Which solvable potential comes closest to the Morse potential?

In the continuum in three dimensions, H = −∇² + V(r) (ħ = 1, mass ½), with V(r) = 20(2e^(−2r) − 2e^(−r)). With n radial nodes, bound the levels (n = 0, ℓ = 0), (n = 0, ℓ = 1), (n = 1, ℓ = 0) and (n = 1, ℓ = 1) by pointwise comparison with solvable potentials. Errors, in brackets, are relative to the binding energy.

Bounds are rounded outwards (lower ones down, upper ones up). Errors and the gap come from the printed numbers.

Let U be V plus the centrifugal term. If U − W ≥ c everywhere, min–max puts each level above c plus W's level, and U − W ≤ c puts it below. Each c is proved in interval arithmetic, for rounded parameters. Only some of the forms tried are listed. On each side the last is the best, leaving aside any that barely improves on a simpler one. Errors are measured from the middle of the node count's interval.

For n = 0, ℓ = 0, U = 20(2e^(−2r) − 2e^(−r)), and a validated node count gives −6.749 < E < −6.748.
- The Coulomb form, W = s(s − 1)/r² − b/r, has the level −b²/(2n + 2s)². With s = 1 and b = 2.26: W = −2.26/r and U − W ≥ −7.142, tightest at r ≈ 0.89. Adding −(2.26/2)² ≈ −1.277 gives E ≥ −8.42 (25%).
- The Morse form, W = α²b²(e^(−2α(r − s)) − 2e^(−α(r − s))), has the level −α²(b − n − ½)² if b > n + ½, on the whole line, which only lowers it. With α = 1, s = 0.693 and b = 3.16: W = 9.9856[e^(−2(r − 0.693)) − 2e^(−(r − 0.693))] and U − W ≥ −0.015, tightest at r ≈ 0.78. Adding −(1·2.66)² ≈ −7.076 gives E ≥ −7.10 (5.2%).
- From below, the search found no gain from moving s away from 1 in the Coulomb form.
- The pseudoharmonic form, W = s(s − 1)/r² + b²r², has the level b(4n + 2s + 1). With s = 1.3 and b = 1.42: W = 0.39/r² + 2.0164r² and U − W ≤ −11.568, tightest at r ≈ 0.44 and 1.3. Adding 1.42·3.6 ≈ 5.112 gives E ≤ −6.45 (4.4%).
- The Pöschl–Teller form, W = α²s(s − 1)/sinh²(αr) − α²b(b + 1) sech²(αr), has the level −α²(b − s − 2n)² if b > s + 2n. With α = 0.46, s = 1.41 and b = 7.97: W = 0.12232596/sinh²(0.46r) − 15.12747444 sech²(0.46r) and U − W ≤ 2.567, tightest at r ≈ 0.56 and 1.4. Adding −(0.46·6.56)² ≈ −9.106 gives E ≤ −6.53 (3.2%).
The gap is 8.4%. This is how far the two best curves lie from U:
r | 0.31 | 0.62 | 1 | 1.5 | 2.1
probability inside r | 2% | 15% | 48% | 84% | 98%
Morse, below | 0.006 | 0.001 | 0.001 | 0.004 | 0.008
Pöschl–Teller, above | 1.538 | 0.012 | 0.078 | 0.002 | 0.275

For n = 0, ℓ = 1, U = 20(2e^(−2r) − 2e^(−r)) + 2/r², and a validated node count gives −4.4912 < E < −4.4911.
- Coulomb, with s = 2 and b = 6.72: W = 2/r² − 6.72/r and U − W ≥ −2.82, tightest at r ≈ 1.2. Adding −(6.72/4)² ≈ −2.822 gives E ≥ −5.65 (26%).
- Pöschl–Teller, with α = 0.53, s = 2 and b = 6.07: W = 0.5618/sinh²(0.53r) − 12.05479541 sech²(0.53r) and U − W ≥ −0.007, tightest at r ≈ 1.3 and ∞. Adding −(0.53·4.07)² ≈ −4.6531 gives E ≥ −4.67 (4.0%).
- Morse, with α = 1.3, s = 1.01 and b = 1.89: W = 6.036849[e^(−2.6(r − 1.01)) − 2e^(−1.3(r − 1.01))] and U − W ≥ −1.369, tightest at r ≈ 0.69 and 1.7. Adding −(1.3·1.39)² ≈ −3.265 gives E ≥ −4.64 (3.3%).
- Kratzer, with s = 4.19 and b = 26.4: W = 13.3661/r² − 26.4/r and U − W ≤ 5.736, tightest at r ≈ 1.0 and 2.5. Adding −(26.4/8.38)² ≈ −9.925 gives E ≤ −4.18 (6.9%).
- Pöschl–Teller, with α = 0.55, s = 2.25 and b = 6.16: W = 0.85078125/sinh²(0.55r) − 13.341944 sech²(0.55r) and U − W ≤ 0.1669, tightest at r ≈ 0.76 and 1.5. Adding −(0.55·3.91)² ≈ −4.6247 gives E ≤ −4.457 (0.76%).

For n = 1, ℓ = 0, U = 20(2e^(−2r) − 2e^(−r)), and a validated node count gives −2.351 < E < −2.350.
- Pöschl–Teller, with α = 0.53, s = 1 and b = 6.13: W = −12.27726821 sech²(0.53r) and U − W ≥ −0.035, tightest at r ≈ 1.3 and 4.1. Adding −(0.53·3.13)² ≈ −2.752 gives E ≥ −2.79 (19%).
- Morse, with α = 1, s = 0.693 and b = 3.16: W = 9.9856[e^(−2(r − 0.693)) − 2e^(−(r − 0.693))] and U − W ≥ −0.015, tightest at r ≈ 0.78. Adding −(1·1.66)² ≈ −2.756 gives E ≥ −2.78 (18%).
- Kratzer, with s = 3.39 and b = 21.5: W = 8.1021/r² − 21.5/r and U − W ≤ 4.375, tightest at r ≈ 0.79 and 3.0. Adding −(21.5/8.78)² ≈ −5.996 gives E ≤ −1.62 (31%).
- Pöschl–Teller, with α = 0.53, s = 1.38 and b = 6.17: W = 0.14730396/sinh²(0.53r) − 12.42670701 sech²(0.53r) and U − W ≤ 0.003, tightest at r ≈ 0.50, 2.4 and ∞. Adding −(0.53·2.79)² ≈ −2.187 gives E ≤ −2.18 (7.3%).

For n = 1, ℓ = 1, U = 20(2e^(−2r) − 2e^(−r)) + 2/r², and a validated node count gives −1.0495 < E < −1.0494.
- Morse, with α = 1.1, s = 1.03 and b = 2.45: W = 7.263025[e^(−2.2(r − 1.03)) − 2e^(−1.1(r − 1.03))] and U − W ≥ −0.112, tightest at r ≈ 0.81 and 2.8. Adding −(1.1·0.95)² ≈ −1.092 gives E ≥ −1.21 (15%).
- Pöschl–Teller, with α = 0.54, s = 2 and b = 6: W = 0.5832/sinh²(0.54r) − 12.2472 sech²(0.54r) and U − W ≥ −0.008, tightest at r ≈ 1.4, 3.4 and ∞. Adding −(0.54·2)² ≈ −1.166 gives E ≥ −1.18 (12%).
- Kratzer, with s = 3.77 and b = 22.1: W = 10.4429/r² − 22.1/r and U − W ≤ 4.538, tightest at r ≈ 0.81 and 2.9. Adding −(22.1/9.54)² ≈ −5.366 gives E ≤ −0.82 (22%).
- Pöschl–Teller, with α = 0.54, s = 2.19 and b = 6.08: W = 0.75993876/sinh²(0.54r) − 12.55233024 sech²(0.54r) and U − W ≤ 0.036, tightest at r ≈ 2.3. Adding −(0.54·1.89)² ≈ −1.0416 gives E ≤ −1.005 (4.2%).

By these comparisons, the step from (n = 0, ℓ = 1) up to (n = 1, ℓ = 0) is between 1.67 and 2.46, which proves their order.